Bottom of the lowest band, from local energies, in a rectangular lattice with plane group pm

A particle in the infinite continuum has H = −∇² + V, where

V = 0.8 C₁ + 0.6 C₂ + C₃
C₁ = cos y
C₂ = sin y
C₃ = cos x cos y

The coordinates are the phases bᵢ·r of the cell's reciprocal basis, so ∇² = ∂x² + 0.75∂y², with energies in units of ħ²b₁²/2m. Reciprocal vectors G = (h, j) have integer entries, and |G|² = h² + 0.75j². Bound the least energy E₀, which is measured from V's mean.

Bounds are rounded outwards (lower ones down, upper ones up). Percentages come from the printed numbers.

Term by term V ≥ −(0.8×1 + 0.6×1 + 1×1) = −2.4, and subdividing the cell proves V ≥ v = −1.9. To improve on E₀ ≥ −1.9, write H = (∇ + ∇S)†·(∇ + ∇S) + ε, with S real and periodic. Here ε = V + ∇²S − |∇S|² is the local energy of exp(−S). The first term is nonnegative and annihilates exp(−S), so min ε ≤ E₀ ≤ max ε (Barta).

Build S from C₁, C₂ and C₃. Each symmetrized wave C below has −∇²C = tC, so its coefficient in ∇Cᵢ·∇Cⱼ is that in CᵢCⱼ times (tᵢ + tⱼ − t)/2.

wave | t | size at most
C₁ | 0.75 | 1
C₂ | 0.75 | 1
C₃ | 1.75 | 1
C₄ = cos x | 1 | 1
C₅ = cos 2y | 3 | 1
C₆ = sin 2y | 3 | 1
C₇ = cos 2x | 4 | 1
C₈ = cos x cos 2y | 4 | 1
C₉ = cos x sin 2y | 4 | 1
C₁₀ = cos 2x cos 2y | 7 | 1

C₁² = 1/2 + (1/2) C₅, so |∇C₁|² = 3/8 − (3/8) C₅
C₁C₂ = (1/2) C₆, so ∇C₁·∇C₂ = −(3/8) C₆
C₁C₃ = (1/2) C₄ + (1/2) C₈, so ∇C₁·∇C₃ = (3/8) C₄ − (3/8) C₈
C₂² = 1/2 − (1/2) C₅, so |∇C₂|² = 3/8 + (3/8) C₅
C₂C₃ = (1/2) C₉, so ∇C₂·∇C₃ = −(3/8) C₉
C₃² = 1/4 + (1/4) C₅ + (1/4) C₇ + (1/4) C₁₀, so |∇C₃|² = 7/16 + (1/16) C₅ − (1/16) C₇ − (7/16) C₁₀

For S = s₁C₁ + s₂C₂ + s₃C₃, ε has mean −0.375 s₁² − 0.375 s₂² − 0.4375 s₃², and its terms include C₁ times 0.8 − 0.75 s₁, C₂ times 0.6 − 0.75 s₂ and C₃ times 1 − 1.75 s₃.

The coefficients 16/15, 0.8 and 4/7 would make ∇²S cancel V. Tuned for a term-by-term estimate, S = 0.21 C₂ + 0.57 C₃ gives
ε = −0.15868125 + 0.8 C₁ + 0.4425 C₂ + 0.0025 C₃ − 0.03684375 C₅ + 0.02030625 C₇ + 0.089775 C₉ + 0.14214375 C₁₀.
The waves add up to at most 1.5341 in size, so E₀ ≥ −1.693.

Tuned for the true minimum, S = 0.38 C₁ + 0.37 C₂ + 0.45 C₃ gives
ε = −0.19408125 + 0.515 C₁ + 0.3225 C₂ + 0.2125 C₃ − 0.12825 C₄ − 0.00984375 C₅ + 0.10545 C₆ + 0.01265625 C₇ + 0.12825 C₈ + 0.124875 C₉ + 0.08859375 C₁₀.
At (0, 3π/2), ε ≈ −0.839, and subdivision proves −0.877 ≤ ε ≤ 0.80 everywhere.

Since min ε is concave in S, it can be maximized numerically, and then proved by subdivision. The listed waves join S in order of their terms' sizes in the last ε above. The shortfall is measured from the upper end of −0.63007 ≤ E₀ ≤ −0.63006, which Ritz's method and a Schur complement give in 480 fully symmetric functions (the ground state is positive, so it has that symmetry).

waves in S | rounded coefficients of C₁, C₂, C₃ | E₀ ≥ | relative shortfall | time
C₁, C₂ and C₃ | 0.38, 0.37, 0.45 | −0.876 | 39% | 26 ms
+ C₄, C₈ | 0.63, 0.32, 0.33 | −0.759 | 20% | 32 ms
+ C₆, C₉, C₁₀ | 0.75, 0.45, 0.38 | −0.715 | 13% | 55 ms
+ C₅, C₇ | 0.70, 0.45, 0.40 | −0.685 | 8.7% | 74 ms
+ 10 more from the previous row's ε | 0.82, 0.50, 0.43 | −0.647 | 2.7% | 0.1 s
+ 20 more from the previous row's ε | 0.89, 0.54, 0.45 | −0.6361 | 0.96% | 0.7 s

Add one wave to C₁, C₂ and C₃ and optimize again, for six of the seven others. C₄ with a rounded coefficient of −0.24 gives E₀ ≥ −0.770 (removing 43% of the shortfall), C₆ with 0.029 gives −0.855 (8.5%), C₇ with −0.028 gives −0.866 (4.1%), C₈ with 0.032 gives −0.858 (7.3%), C₉ with 0.024 gives −0.867 (3.7%) and C₁₀ with 0.020 gives −0.815 (25%).

Second-order perturbation theory gives −0.8²×(1/2)/0.75 − 0.6²×(1/2)/0.75 − 1²×(1/4)/1.75 ≈ −0.8095, which is provably too low, by about 28% of |E₀|.